Free energy of a mixed-spin Heisenberg cluster of five sites

Quantum spins a, b, c, e of size 2 and d of size 1/2 have H = ΣJ S·S′ = −(a·c + a·e + b·c + b·e + c·e) + a·d + b·d. With ħ and Boltzmann's constant 1, bound F = −T ln Z at T = 4.

Bounds are rounded outwards (lower ones down, upper ones up), and the gaps between them come from the printed numbers.

There are 5⁴ × 2 = 1250 states. With X = S(S + 1) = 6 and 3/4, the means mₙ of Hⁿ over them are m₁ = 0, m₂ = ΣJ²XX′/3 = (5×6² + 2×(3/4)×6)/3 = 63 and, with two triangles, ace and bce, m₃ = (2/3)ΣΠ(JX) − ΣJ³XX′/6 = (2/3)(−2×216) − (−171)/6 = −519/2. Exact integer traces give the next ones as 46611/4, −920883/8, 272174691/80, −7927712331/160.

Adding angular momenta, −c·(a + b + e) ≥ −12, d·(a + b) ≥ −5/2 and −e·(a + b) ≥ −8, so H ≥ −45/2. Likewise −(a·c + a·e + c·e) ≤ 9, d·(a + b) ≤ 2 and −b·(c + e) ≤ 10, so H ≤ 21.

Z/1250 is the mean over the spectrum of φ(x) = exp(−(1/4)x), whose derivatives alternate in sign. A Gauss, Radau or Lobatto rule replaces the spectrum by a few weighted nodes with the same first K moments. It fixes none, one or both of those two ends as nodes, and the others are the roots of an orthogonal polynomial. By Hermite's remainder it overestimates Z if it has a node at −45/2, and otherwise underestimates it.
K = 2: Radau gives (28/253) φ(−45/2) + (225/253) φ(14/5) ≈ 30.69 + 0.44, so F ≥ −42.277.
   Radau gives (7/8) φ(−3) + (1/8) φ(21) ≈ 1.852 + 0.001, so F ≤ −30.990.
K = 3: Lobatto gives 0.0717285 φ(−45/2) + 0.8681 φ(110/273) + 0.06020 φ(21) ≈ 19.8883 + 0.7849 + 0.0003, so F ≥ −40.640.
   Gauss, from the roots of 42x² + 173x − 2646, gives 0.374421 φ(−10.2596) + 0.62558 φ(6.1406) ≈ 4.867 + 0.135, so F ≤ −34.962.
K = 4: Radau, from the roots of 2454x² − 6429x − 108298, gives 0.036212 φ(−45/2) + 0.5150 φ(−5.461) + 0.4488 φ(8.081) ≈ 10.041 + 2.017 + 0.060, so F ≥ −38.503.
   Radau, from the roots of 13006x² + 115311x − 634162, gives 0.25756 φ(−12.704) + 0.7178 φ(3.838) + 0.02462 φ(21) ≈ 6.169 + 0.275 + 0.0001, so F ≤ −35.976.
K = 5: Lobatto, from the roots of 176612x² + 310725x − 8105734, gives 0.027746 φ(−45/2) + 0.3917 φ(−7.711) + 0.5680 φ(5.952) + 0.01257 φ(21) ≈ 7.693 + 2.693 + 0.128 + 7×10⁻⁵, so F ≥ −37.935.
   Gauss, from the roots of x³ + 7.67419x² − 153.354x − 223.974, gives 0.126167 φ(−16.2589) + 0.58666 φ(−1.382) + 0.28717 φ(9.967) ≈ 7.3491 + 0.8288 + 0.0238, so F ≤ −36.940.
K = 6: Radau, from the roots of x³ − 2.10933x² − 127.723x + 207.785, gives 0.01968696 φ(−45/2) + 0.227406 φ(−11.0930) + 0.5775 φ(1.617) + 0.1754 φ(11.59) ≈ 5.4586 + 3.6409 + 0.3855 + 0.0097, so F ≥ −37.527.
   Radau, from the roots of x³ + 13.7029x² − 99.9036x − 517.928, gives 0.0888974 φ(−17.6947) + 0.4846 φ(−3.771) + 0.4197 φ(7.763) + 0.006766 φ(21) ≈ 7.414 + 1.244 + 0.060 + 4×10⁻⁵, so F ≤ −37.185.

Twenty traces took 0.5 s. Gaps are relative to −T ln 1250 − F, which is 8.87 at the last row's midpoint, and some odd K are skipped.
K | F ≥ | F ≤ | gap
6 | −37.527 | −37.185 | 3.9%
7 | −37.445 | −37.343 | 1.1%
8 | −37.404 | −37.375 | 0.33%
9 | −37.3971 | −37.3906 | 0.073%
10 | −37.3946 | −37.3930 | 0.018%
12 | −37.394077 | −37.394020 | 0.00064%
14 | −37.3940578 | −37.3940562 | 1.8×10⁻⁵%
For the lower bound at K = 6, the bond-by-bond floor −23 gives −37.555, and the floor −22.34 from a certified diagonalization gives −37.518.

The susceptibility has χT = tr M²e^(−H/T)/Z, with M = ΣSᶻ. The same rules bound that trace, on the spectrum weighted by M², and it is divided by the opposite bound on Z. The mean of M² over all states is ΣX/3 = 33/4, that of M²H is (2/9)ΣJXX′ = −38, and higher powers of H give 2971/4, −74035/8, 14460907/80, −489003723/160. With K = 12:
T | F ≥ | F ≤ | χT ≥ | χT ≤
16 | −116.223 | −116.222 | 11.028 | 11.029
8 | −61.523 | −61.522 | 14.242 | 14.243
4 | −37.395 | −37.394 | 18.982 | 18.983
2 | −28.405 | −28.395 | 21.13 | 21.28
1 | −25.18 | −25.05 | 19.56 | 23.70